Quantum Max Cut on a graph with 9 vertices and 16 edges

On 9 qubits, hᵢⱼ = (1 − SWAPᵢⱼ)/2 projects on a singlet. Bound the top eigenvalue λ of Σ hᵢⱼ over the 16 edges 1–2, 1–4, 2–3, 2–5, 3–4, 3–7, 3–8, 3–9, 4–5, 5–6, 5–7, 5–8, 6–7, 6–9, 7–8, 8–9.

Bounds are rounded outwards (lower ones down, upper ones up). Percentages come from the printed bounds, and the share of λ that the matching achieves is rounded down.

Any state's score bounds λ from below. A maximum cut, {1,3,5,7,9} | {2,4,6,8}, misses 3–7, 3–9, 5–7, and scores 13/2 as a product state. Singlets on the matching 1–4, 3–9, 5–6, 7–8 leave 1/4 on the other edges, and score 4 + 12/4 = 7.

From above, a star of d edges has Σh ≤ (d+1)/2, so the positive parts of 2⟨h⟩ − 1 form a fractional matching. Its dual, yᵢ + yⱼ ≥ 1 with y = 1/2 on every vertex, gives λ ≤ (16 + 4.5)/2 = 10.25.

Squares of Hermitian operators are nonnegative, and expand by h² = h and {hᵢⱼ, hᵢₖ} = (hᵢⱼ + hᵢₖ − hⱼₖ)/2. Images are under the 4 symmetries generated by (2 4) and (3 5)(6 9)(7 8).
  (3 − 2(h₁₂ + h₁₄))² = 9 − 6(h₁₂ + h₁₄) − 2h₂₄, weight 14
  (2 − (h₁₂ + h₂₃ + h₂₅))² = 4 − 2(h₁₂ + h₂₃ + h₂₅) − 0.5(h₁₃ + h₁₅ + h₃₅), weight 89, 2 images
  (7 − 2(h₂₃ + h₃₄ + h₃₈) − 3(h₃₇ + h₃₉))² = 49 − 14(h₂₃ + h₃₄ + h₃₈) − 19.5(h₃₇ + h₃₉) − 2(h₂₄ + h₂₈ + h₄₈) − 3(h₂₇ + h₂₉ + h₄₇ + h₄₉ + h₇₈ + h₈₉) − 4.5h₇₉, weight 6, 2 images
  (2 − (h₃₇ + h₅₇ + h₆₇ + h₇₈))² = 4 − 1.5(h₃₇ + h₅₇ + h₆₇ + h₇₈) − 0.5(h₃₅ + h₃₆ + h₃₈ + h₅₆ + h₅₈ + h₆₈), weight 74, 2 images
  (9 − 4h₃₉ − 5(h₆₉ + h₈₉))² = 81 − 36h₃₉ − 42.5(h₆₉ + h₈₉) − 10(h₃₆ + h₃₈) − 12.5h₆₈, weight 3, 2 images
The weighted sum is ≥ 0, with constant 14×9 + 2×89×4 + 2×6×49 + 2×74×4 + 2×3×81 = 2504. Dropping non-edges, each coefficient of −h should reach 262:
  1–2, 1–4: 14×6 + 89×2 = 262
  2–3, 2–5, 3–4, 4–5: 89×2 + 6×14 = 262
  3–7, 5–8: 6×19.5 + 74×1.5 + 74×0.5 = 265
  3–8, 5–7: 6×14 + 74×0.5 + 74×1.5 + 3×10 = 262
  3–9, 5–6: 6×19.5 + 74×0.5 + 3×36 = 262
  6–7, 8–9: 6×3 + 74×1.5 + 3×42.5 = 256.5, short by 5.5 each
  6–9: 2×3×42.5 = 255, short by 7
  7–8: 2×6×3 + 2×74×1.5 = 258, short by 4
Since h ≤ 1, λ ≤ (2504 + 22)/262 < 9.6413.

Diagonalization certifies 8.76170 ≤ λ ≤ 8.76171. Measured from the lower end, the stars are 17% off and these squares 10%. At level k of a hierarchy, a semidefinite program finds the best sum of squares of degree-k polynomials in Paulis or swaps:
  Pauli level 1 (17 moments): λ ≤ 12.7241, 45% off
  swap level 1 (152 moments): λ ≤ 9.0509, 3.3% off
  Pauli level 2 (152 moments): λ ≤ 8.9692, 2.4% off
  swap level 1 plus products of two edges (429 moments, 0.5 s): λ ≤ 8.76171, <0.001% off

Uncertified ⟨h⟩ at swap level 1 (in brackets, the top eigenstate), for one edge of each symmetry class: 0.73 (0.72) on 1–2, 0.61 (0.57) on 2–3, 0.61 (0.66) on 3–7, 0.32 (0.40) on 3–8, 0.39 (0.47) on 3–9, 0.65 (0.49) on 6–7, 0.75 (0.75) on 6–9, 0.47 (0.27) on 7–8. The relaxation puts 12.327 on the 36 pairs within {1…9}, where a total spin ≥ 1/2 allows (9 − 1)(9 + 3)/8 = 12. That constraint alone gives 8.8930, closing 55% of the gap.

Total spin 9/2 scores 0. For each lower total spin S, the top eigenvalue, and its bound from swap level 1 with ⟨hS²⟩ = S(S+1)⟨h⟩ imposed:
  S = 7/2, irrep [8,1], dimension 9 − 1 = 8: x/2 ≈ 3.553, where x³ − 12x² + 39x − 30 = 0; bound 3.553
  S = 5/2, irrep [7,2], dimension 36 − 9 = 27: 6.203; bound 6.240
  S = 3/2, irrep [6,3], dimension 84 − 36 = 48: 7.707; bound 7.924
  S = 1/2, irrep [5,4], dimension 126 − 84 = 42: 8.762; bound 8.880
Only S = 1/2 has a bound reaching λ.

By the printed squares alone, the matching achieves 7/9.6413 ≥ 72.6% of λ.